Quantum free energy of an ion in a soft cubic cage at T = 1/2

With ħ and Boltzmann's constant 1, H = (p_x² + p_y² + p_z²)/2 + V on the whole of space, and V = −2x² − 2y² − 2z² + (1/4)(x² + y² + z²)² + (1/2)x⁴ + (1/2)y⁴ + (1/2)z⁴. Bound F = −T ln Z, where Z = tr e^(−H/T).

Bounds are rounded outwards (lower ones down, upper ones up), and the gaps between them come from the printed numbers, unless stated otherwise.

Expanded, V = (3/4)x⁴ + (1/2)x²y² + (1/2)x²z² + (3/4)y⁴ + (1/2)y²z² + (3/4)z⁴ − 2x² − 2y² − 2z².

Take a Gaussian state centred at 0 with covariances [1/2, 0, 0; 0, 1/2, 0; 0, 0, 1/2] in position and [3/4, 0, 0; 0, 3/4, 0; 0, 0, 3/4] in momentum. By Wick, ⟨x⁴⟩ = 3/4, ⟨x²y²⟩ = 1/4, ⟨x²z²⟩ = 1/4, ⟨y⁴⟩ = 3/4, ⟨y²z²⟩ = 1/4, ⟨z⁴⟩ = 3/4, ⟨x²⟩ = 1/2, ⟨y²⟩ = 1/2 and ⟨z²⟩ = 1/2, so ⟨H⟩ = 9/8 + 9/16 + 1/8 + 1/8 + 9/16 + 1/8 + 9/16 − 1 − 1 − 1 = 3/16. The covariances' product has eigenvalues (n + ½)² = 3/8, 3/8, 3/8, and those Bose occupations give the entropy S = Σ[(n + 1)ln(n + 1) − n ln n] ≈ 1.0923. Any state has ⟨H⟩ − TS ≥ F (Gibbs–Bogoliubov), so F ≤ −0.3586.

Oscillator states |n,m,l⟩ of frequencies 5/4, 5/4 and 5/4 have ⟨H⟩ = (18/25)n² + (8/25)nm + (8/25)nl + (18/25)m² + (8/25)ml + (18/25)l² + (13/200)n + (13/200)m + (13/200)l − 57/400, whose lowest values are −0.143, 0.643, 0.643, 0.643, 1.748, 1.748, 1.748. By Peierls's inequality their Boltzmann factors sum to at most Z, so all those with n, m, l ≤ 9 together give F ≤ −0.4084.

From below, V = (3/10)x² + (3/10)y² + (3/10)z² − 127/40 + P with P = (1/4)(x² + y² + z² − 14/5)² + (1/2)(x² − 9/10)² + (1/2)(y² − 9/10)² + (1/2)(z² − 9/10)² ≥ 0. Dropping P lowers every level, and leaves a harmonic well with floor −127/40 and ω² = 3/5, 3/5, 3/5. The floor plus Σ T ln(2 sinh(ω/2T)), about −3.1750 + 0.2679 + 0.2679 + 0.2679, gives F ≥ −2.3713.

Another split, picked for its gap in a larger basis, is V = 3x² + 3y² + 3z² − 15 + P with P = (1/4)(x² + y² + z² − 6)² + (1/2)(x² − 2)² + (1/2)(y² − 2)² + (1/2)(z² − 2)². Now keep P, and let Π project on the harmonic well's states of few quanta. The levels of ΠHΠ bound F from above. Replacing P by the smaller PΠ(ΠPΠ)⁻¹ΠP (Bazley–Fox) bounds it from below, and changes only finitely many harmonic levels, so the rest sum exactly. Gaps are relative to the estimated mean energy above V's minimum, Δ ≈ 2.35.
quanta | states | F ≥ | F ≤ | gap/Δ | time
1 | 4 | −7.368 | 0.744 | 345% | 0.01 s
2 | 10 | −5.266 | −0.207 | 215% | 0.02 s
3 | 20 | −3.203 | −0.434 | 118% | 0.03 s
4 | 35 | −1.421 | −0.635 | 33% | 0.04 s
6 | 84 | −0.744 | −0.722 | 0.94% | 0.2 s
8 | 165 | −0.7344 | −0.7311 | 0.14% | 0.5 s
11 | 364 | −0.73324 | −0.73308 | 0.0068% | 1 s
14 | 680 | −0.7331881 | −0.7331800 | 0.00034% | 5 s
With 84 states the first levels lie in [−0.470, −0.463], [0.33, 0.37], [0.33, 0.37], [0.33, 0.37], [1.28, 1.32], [1.28, 1.32], [1.28, 1.32]. With the first split, 84 states would leave an unrounded gap of 16% of Δ. That split's harmonic bound beats the first row's lower bound.

These are the bounds on F over a range of temperatures, with each simple method's parameters chosen anew.
T | harmonic: F ≥ | 680 states | Gaussian: F ≤ | Peierls: F ≤
1 | −3.627 | [−1.705, −1.704] | −1.157 | −1.325
1/2 | −2.372 | [−0.734, −0.733] | −0.358 | −0.408
1/4 | −2.019 | [−0.495, −0.494] | −0.206 | −0.209
1/8 | −1.956 | [−0.468, −0.467] | −0.197 | −0.198